Pair creation of bosons on a triangle

The a are boson annihilation operators. Enclose the lowest eigenvalue E₀ of
  (a) H = 9a₁†a₁ + 9a₂†a₂ + 9a₃†a₃ + (2a₁a₂ + 2a₁a₃ + 2a₂a₃ + h.c.)
  (b) H = 11a₁†a₁ + 11a₂†a₂ + 11a₃†a₃ + (4a₁a₂ + 4a₁a₃ + 4a₂a₃ + h.c.)
  (c) H = 10a₁†a₁ + 10a₂†a₂ + 10a₃†a₃ + (3a₁a₂ + 3a₁a₃ + 3a₂a₃ + h.c.)
  (d) H = 7a₁†a₁ + 7a₂†a₂ + 7a₃†a₃ + (2a₁a₂ + 2a₁a₃ + 2a₂a₃ + h.c.)

Bounds are rounded outwards (lower ones down, upper ones up). Percentages come from the rounded numbers as printed.

(a) Write |A|² for A†A, and share each pair term between the squares of its two sites:
  |8a₁ + a₂† + a₃†|² = 2 + 64a₁†a₁ + a₂†a₂ + a₃†a₃ + (8a₁a₂ + 8a₁a₃ + a₃†a₂ + h.c.)
  |a₁† + 8a₂ + a₃†|² = 2 + a₁†a₁ + 64a₂†a₂ + a₃†a₃ + (8a₁a₂ + a₃†a₁ + 8a₂a₃ + h.c.)
  |a₁† + a₂† + 8a₃|² = 2 + a₁†a₁ + a₂†a₂ + 64a₃†a₃ + (a₂†a₁ + 8a₁a₃ + 8a₂a₃ + h.c.)
Subtracting these from H with weights 1/8, 1/8, 1/8 leaves R, where
  8R = −6 + 6a₁†a₁ + 6a₂†a₂ + 6a₃†a₃ − (a₂†a₁ + a₃†a₁ + a₃†a₂ + h.c.).
Its quadratic part is diagonally dominant, hence nonnegative, so E₀ ≥ −3/4 = −0.75.

For an upper bound, take (9 − a₁†a₂† − a₁†a₃† − a₂†a₃†)|0⟩. With amplitudes v₀ and vᵢⱼ, pair couplings g and frequencies ω, the energy is 2v₀Σ gᵢⱼvᵢⱼ + Σ (ωᵢ + ωⱼ)vᵢⱼ² over the squared norm. So ⟨H⟩ = [18·(−6) + 18 + 18 + 18]/84 = −9/14 ≤ −0.6428.

Hence −0.75 ≤ E₀ ≤ −0.6428, a gap of 17% of the trial energy's depth below the vacuum (at 0). Numerically (uncertified) E₀ ≈ −0.6939, so the lower bound has 52% of the slack.

(b) Take
  |9a₁ + 2a₂† + 2a₃†|² = 8 + 81a₁†a₁ + 4a₂†a₂ + 4a₃†a₃ + (18a₁a₂ + 18a₁a₃ + 4a₃†a₂ + h.c.)
  |2a₁† + 9a₂ + 2a₃†|² = 8 + 4a₁†a₁ + 81a₂†a₂ + 4a₃†a₃ + (18a₁a₂ + 4a₃†a₁ + 18a₂a₃ + h.c.)
  |2a₁† + 2a₂† + 9a₃|² = 8 + 4a₁†a₁ + 4a₂†a₂ + 81a₃†a₃ + (4a₂†a₁ + 18a₁a₃ + 18a₂a₃ + h.c.)
Subtracting these from H with weights 1/9, 1/9, 1/9 leaves R, where
  9R = −24 + 10a₁†a₁ + 10a₂†a₂ + 10a₃†a₃ − (4a₂†a₁ + 4a₃†a₁ + 4a₃†a₂ + h.c.).
Its quadratic part is diagonally dominant, hence nonnegative, so E₀ ≥ −8/3 ≥ −2.6667.

For an upper bound, take (6 − a₁†a₂† − a₁†a₃† − a₂†a₃†)|0⟩. So ⟨H⟩ = [12·(−12) + 22 + 22 + 22]/39 = −2.

Hence −2.6667 ≤ E₀ ≤ −2, a gap of 33% of the trial energy's depth below the vacuum (at 0). Numerically E₀ ≈ −2.4781, so the upper bound has 72% of the slack.

(c) Take
  |6a₁ + a₂† + a₃†|² = 2 + 36a₁†a₁ + a₂†a₂ + a₃†a₃ + (6a₁a₂ + 6a₁a₃ + a₃†a₂ + h.c.)
  |a₁† + 6a₂ + a₃†|² = 2 + a₁†a₁ + 36a₂†a₂ + a₃†a₃ + (6a₁a₂ + a₃†a₁ + 6a₂a₃ + h.c.)
  |a₁† + a₂† + 6a₃|² = 2 + a₁†a₁ + a₂†a₂ + 36a₃†a₃ + (a₂†a₁ + 6a₁a₃ + 6a₂a₃ + h.c.)
Subtracting these from H with weights 1/4, 1/4, 1/4 leaves R, where
  4R = −6 + 2a₁†a₁ + 2a₂†a₂ + 2a₃†a₃ − (a₂†a₁ + a₃†a₁ + a₃†a₂ + h.c.).
Its quadratic part is diagonally dominant, hence nonnegative, so E₀ ≥ −3/2 = −1.5.

For an upper bound, take (7 − a₁†a₂† − a₁†a₃† − a₂†a₃†)|0⟩. So ⟨H⟩ = [14·(−9) + 20 + 20 + 20]/52 = −33/26 ≤ −1.2692.

Hence −1.5 ≤ E₀ ≤ −1.2692, a gap of 18% of the trial energy's depth below the vacuum (at 0). Numerically E₀ ≈ −1.4606, so the upper bound has 83% of the slack.

(d) Take
  |6a₁ + a₂† + a₃†|² = 2 + 36a₁†a₁ + a₂†a₂ + a₃†a₃ + (6a₁a₂ + 6a₁a₃ + a₃†a₂ + h.c.)
  |a₁† + 6a₂ + a₃†|² = 2 + a₁†a₁ + 36a₂†a₂ + a₃†a₃ + (6a₁a₂ + a₃†a₁ + 6a₂a₃ + h.c.)
  |a₁† + a₂† + 6a₃|² = 2 + a₁†a₁ + a₂†a₂ + 36a₃†a₃ + (a₂†a₁ + 6a₁a₃ + 6a₂a₃ + h.c.)
Subtracting these from H with weights 1/6, 1/6, 1/6 leaves R, where
  6R = −6 + 4a₁†a₁ + 4a₂†a₂ + 4a₃†a₃ − (a₂†a₁ + a₃†a₁ + a₃†a₂ + h.c.).
Its quadratic part is diagonally dominant, hence nonnegative, so E₀ ≥ −1.

For an upper bound, take (7 − a₁†a₂† − a₁†a₃† − a₂†a₃†)|0⟩. So ⟨H⟩ = [14·(−6) + 14 + 14 + 14]/52 = −21/26 ≤ −0.8076.

Hence −1 ≤ E₀ ≤ −0.8076, a gap of 24% of the trial energy's depth below the vacuum (at 0). Numerically E₀ ≈ −0.9195, so the upper bound has 58% of the slack.